4 to 55 fermions held together by a logarithmic potential in two dimensions

N identical fermions move in the two-dimensional continuum at zero total momentum, with H = Σpᵢ²/2m + Σv(rᵢⱼ) over all pairs and v(r) = ln r. Units are ħ = m = 1. They have three spin states. Bound the bottom E of the spectrum when these hold 2 + 1 + 1, 5 + 5 + 5, 7 + 7 + 6 or 19 + 18 + 18 particles.

Bounds are rounded outwards (lower ones down, upper ones up), with each boson energy in the summary rounded up. Gaps come from the printed numbers.

Pairs. At zero total momentum H is the sum over pairs of ap² + v with a = 2/N (Hall–Post), so an even pair is above that operator's lowest even level, and an odd pair above its lowest odd one. Even pairs outnumber odd ones by at most Σ(column − row) over the Young diagram whose columns are the spin populations.
Stars. H is also half the sum, over each choice of a central particle, of the others moving independently around it in ap² + v with a = 1/(N − 1) (Lévy-Leblond). They must fill its levels by Pauli's rule. Let Fₙ be the sum of the lowest n states; labels such as 1p count the levels within a partial wave. A spin state with n particles then contributes [(N − n)Fₙ + nFₙ₋₁]/2.
Upper bounds come from determinants of oscillator orbitals, the lowest being exp(−r²/2s), filled in the order x, y, xx, xy, …. With Q quanta, their internal kinetic energy is (Q + (N − 1))/2s, and their potential energy is a sum of Talmi integrals Iₖ, the means of v in the densities r²ᵏ exp(−r²/2s). As v is concave in r², any tangent α + λr² lies above it, and that solvable problem bounds E from the same side (envelope theory).

N = 2 + 1 + 1. At a = 1/2 the even and odd levels are at least 0.179 and 1.039. The diagram gives 2, so at least 2 of the 6 pairs are odd, and E ≥ 4 × 0.179 + 2 × 1.039 ≥ 2.794. At a = 1/3 the lowest states are at or above −0.023 (1s) and 0.836 (1p ×2), so E ≥ F₂ + 4 F₁ = 1 × 0.813 + 4 × (−0.023) ≥ 0.721. The determinant has Q = 1 and ⟨H⟩ = 2/s + 4I₀ + 2I₁. At s = 0.667, I₀, I₁, … ≈ −0.1445, 0.3555, so ⟨H⟩ ≈ 2.999 + 0.133 and E ≤ 3.132. The tangent at r = 1.33 has α ≈ −0.2148 and λ ≈ 0.2827, so E ≤ 6α + 4√(8λ) ≤ 4.727.

N = 5 + 5 + 5. At a = 2/15 the even and odd levels are at least −0.4810 and 0.3787. The diagram gives −15, so at least 60 of the 105 pairs are odd, and E ≥ 45 × (−0.4810) + 60 × 0.3787 ≥ 1.07. At a = 1/14 the lowest states are at or above −0.7931 (1s), 0.0666 (1p ×2), 0.3417 (2s) and 0.5248 (1d ×2), so E ≥ 15 F₅ + 7.5 F₄ = 15 × 0.2066 + 7.5 × (−0.3182) ≥ 0.71. The determinant has Q = 18 and ⟨H⟩ = 16/s + (2043/64)I₀ + (723/16)I₁ + (105/32)I₂ + (243/16)I₃ + (603/64)I₄. At s = 0.305, I₀, I₁, … ≈ −0.53576, −0.035756, 0.21424, 0.38091, 0.50591, so ⟨H⟩ ≈ 52.46 − 7.46 and E ≤ 45.00. The tangent at r = 1.18 has α ≈ −0.3345 and λ ≈ 0.3591, so E ≤ 105α + 32√(30λ) ≤ 69.91.

N = 7 + 7 + 6. At a = 1/10 the even and odd levels are at least −0.6248 and 0.2348. The diagram gives −38, so at least 114 of the 190 pairs are odd, and E ≥ 76 × (−0.6248) + 114 × 0.2348 ≥ −20.8. At a = 1/19 the lowest states are at or above −0.9458 (1s), −0.0861 (1p ×2), 0.1890 (2s), 0.3721 (1d ×2) and 0.5372 (2p ×2), so E ≥ 13 F₇ + 14 F₆ + 3 F₅ = 13 × 0.3524 + 14 × (−0.1848) + 3 × (−0.5569) ≥ 0.3. The determinant has Q = 30 and ⟨H⟩ = 24.5/s + ⟨V⟩. At s = 0.258, ⟨H⟩ ≈ 95.0 − 18.0 and E ≤ 77.0. The tangent at r = 1.15 has α ≈ −0.3602 and λ ≈ 0.3781, so E ≤ 190α + 49√(40λ) ≤ 122.2.

N = 19 + 18 + 18. At a = 2/55 the even and odd levels are at least −1.131 and −0.271. The diagram gives −423, so at least 954 of the 1485 pairs are odd, and E ≥ 531 × (−1.131) + 954 × (−0.271) ≥ −860. At a = 1/54 the lowest states are at or above −1.468 (1s), −0.609 (1p ×2), −0.334 (2s), −0.151 (1d ×2), 0.014 (2p ×2), 0.163 (1f ×2), 0.182 (3s), 0.281 (2d ×2), 0.399 (3p ×2), 0.401 (1g ×2) and 0.493 (2f ×2), so E ≥ 18 F₁₉ + 46.5 F₁₈ + 18 F₁₇ = 18 × 0.362 + 46.5 × (−0.131) + 18 × (−0.624) ≥ −11. The determinant has Q = 170 and ⟨H⟩ = 112/s + ⟨V⟩. At s = 0.151, ⟨H⟩ ≈ 742 − 193 and E ≤ 549. The tangent at r = 1.12 has α ≈ −0.38667 and λ ≈ 0.39860, so E ≤ 1485α + 224√(110λ) ≤ 910.

Summary. The first bound puts every pair in the even level. The gap is between the best lower bound and the upper one, relative to the trial state's kinetic energy.
N | no Pauli rule | parity | stars | upper bound | gap
2 + 1 + 1 | 1.074 | 2.794 | 0.721 | 3.132 | 11% (parity)
5 + 5 + 5 | −50.51 | 1.07 | 0.71 | 45.00 | 84% (parity)
7 + 7 + 6 | −118.8 | −20.8 | 0.3 | 77.0 | 81% (stars)
19 + 18 + 18 | −1680 | −860 | −11 | 549 | 75% (stars)
Subtracting the energy of a Gaussian state of as many bosons proves that antisymmetry costs at least 2.794 − 1.269 = 1.525 for N = 4, 1.07 + 47.19 = 48.26 for N = 15, 0.3 + 112.7 = 113.0 for N = 20 and −11 + 1632 = 1621 for N = 55.